A parabolic quantum dot with Rashba coupling in a magnetic field

An electron in the continuum plane has H = ½π² + 2r² + 2(σ_xπ_y − σ_yπ_x) + ½σ_z, with π = p + 1.5(−y, x) for a field B = 3, Pauli matrices σ and ħ = m = e = 1. Enclose E, the lowest level with J = L_z + σ_z/2 = −5/2.

Bounds, including intermediate ones, are rounded outwards (lower ones down, upper ones up). Relative gaps and percentages come from the printed numbers.

The Fock–Darwin frequencies are Ω = √(4 + 2.25) = 2.5 and Ω ± B/2 = 4 and 1. With n₊ and n₋ circular quanta, L_z = n₊ − n₋ and the energy is 2.5 + 4n₊ + n₋ + ½σ_z. The coupling raises n₊ while turning ↑ to ↓, with the squared element (2·4)²(n₊ + 1)/2.5 = 25.6(n₊ + 1), and raises n₋ while turning ↓ to ↑, with 1.6(n₋ + 1). The sector is a chain with energies aᵢ and bonds bᵢ from i to i + 1:
i | n₊, n₋, spin | aᵢ | bᵢ²
0 | 0, 2, ↓ | 4 | 4.8
1 | 0, 3, ↑ | 6 | 25.6
2 | 1, 3, ↓ | 9 | 6.4
3 | 1, 4, ↑ | 11 | 51.2
4 | 2, 4, ↓ | 14 | 8
5 | 2, 5, ↑ | 16 | 76.8
6 | 3, 5, ↓ | 19 | 9.6
7 | 3, 6, ↑ | 21 | 102.4
8 | 4, 6, ↓ | 24 | 11.2
9 | 4, 7, ↑ | 26 | 128

Read as a gauge field, the coupling costs 4, and the diamagnetic inequality gives H ≥ 2 − 4 − 0.5 = −2.5. Completing a square on each mode instead leaves 2.5 + 0.5 − 6.4 for ↑ and 2.5 − 0.5 − 1.6 for ↓, so H ≥ −3.4.

Cutting the chain gives upper bounds. For lower bounds, Cauchy–Schwarz trades each bond b of the tail for shifts −w and −b²/w of its two sites. If the tail then stays above ε, there are at most as many levels below ε as negative pivots dᵢ = aᵢ − ε − bᵢ²/dᵢ₊₁.

Keep 4 sites, with w alternating between 5.2 and 0.82 from b₃ on. Site 4 becomes 14 − 0.82 − 51.2/5.2 ≥ 3.33, and site 5 becomes 16 − 5.2 − 8/0.82 ≥ 1.04. Every two sites these rise by 0.077 and 3.0. At ε = 0.80:
  d₃ = 10.2 − 5.2 ≈ 5.00
  d₂ = 8.2 − 6.4/5.00 ≈ 6.92
  d₁ = 5.2 − 25.6/6.92 ≈ 1.50058
  d₀ = 3.2 − 4.8/1.50058 ≈ 0.0012
With no negative pivots, E ≥ 0.80. The plain cut at ε = 0.97 has
  d₃ = 10.03
  d₂ = 8.03 − 6.4/10.03 ≈ 7.39191
  d₁ = 5.03 − 25.6/7.39191 ≈ 1.5668
  d₀ = 3.03 − 4.8/1.5668 ≈ −0.034
With one negative pivot, E ≤ 0.97.

Keep 8 sites, with w alternating between 5.2 and 0.58 from b₇ on. Site 8 becomes 24 − 0.58 − 102.4/5.2 ≥ 3.727692, and site 9 becomes 26 − 5.2 − 11.2/0.58 ≥ 1.489655. Every two sites these rise by 0.077 and 2.2. At ε = 0.856690:
  d₇ = 20.14331 − 5.2 ≈ 14.94331
  d₆ = 18.14331 − 9.6/14.94331 ≈ 17.5008821
  d₅ = 15.14331 − 76.8/17.5008821 ≈ 10.7549598
  d₄ = 13.14331 − 8/10.7549598 ≈ 12.3994671
  d₃ = 10.14331 − 51.2/12.3994671 ≈ 6.0141003
  d₂ = 8.14331 − 6.4/6.0141003 ≈ 7.07914418
  d₁ = 5.14331 − 25.6/7.07914418 ≈ 1.52705366
  d₀ = 3.14331 − 4.8/1.52705366 ≈ 0.0000020
With no negative pivots, E ≥ 0.856690. The plain cut at ε = 0.856731 has
  d₇ = 20.143269
  d₆ = 18.143269 − 9.6/20.14327 ≈ 17.666683
  d₅ = 15.143269 − 76.8/17.666683 ≈ 10.796103
  d₄ = 13.143269 − 8/10.796103 ≈ 12.4022609
  d₃ = 10.143269 − 51.2/12.4022609 ≈ 6.01498945
  d₂ = 8.143269 − 6.4/6.01498945 ≈ 7.07926048
  d₁ = 5.143269 − 25.6/7.07926048 ≈ 1.52707207
  d₀ = 3.143269 − 4.8/1.52707207 ≈ −0.0000011
With one negative pivot, E ≤ 0.856731.

In exact arithmetic, with gaps relative to the oscillator energy 2.5:
sites | first w | lower | upper | relative gap | seconds
1 | 4.3 | −0.4 | 4.1 | 1.8 | 0.03
2 | 5.2 | −0.4 | 2.6 | 1.2 | 0.04
3 | 1.3 | 0.79 | 1.11 | 0.13 | 0.04
4 | 5.2 | 0.80 | 0.97 | 0.068 | 0.04
5 | 0.83 | 0.855 | 0.867 | 0.0048 | 0.05
6 | 5.2 | 0.8558 | 0.8597 | 0.0016 | 0.04
8 | 5.2 | 0.856690 | 0.856731 | 1.6e-5 | 0.04
10 | 5.2 | 0.85669718 | 0.85669741 | 9.2e-8 | 0.05

The eigenstate's weights on sites 0 to 7 are about 0.22918, 0.47175, 0.24099, 0.04264, 0.01420, 9.8e-4, 2.5e-4 and 9.7e-6 (uncertified). They give ⟨σ_z⟩ ≈ 0.031. Second-order perturbation theory from site 0 gives 4 − 4.8/2 ≈ 1.600, which is above the best upper bound by 30% of 2.5.

The lowest level at six values of J:
J | without the coupling | lower | upper
3/2 | 7 | 1.06748 | 1.06749
1/2 | 3 | −0.90793 | −0.90792
−1/2 | 2 | −0.42415 | −0.42414
−3/2 | 3 | 0.18517 | 0.18518
−5/2 | 4 | 0.85669 | 0.85670
−7/2 | 5 | 1.56736 | 1.56737
Of these, J = 1/2 is the lowest.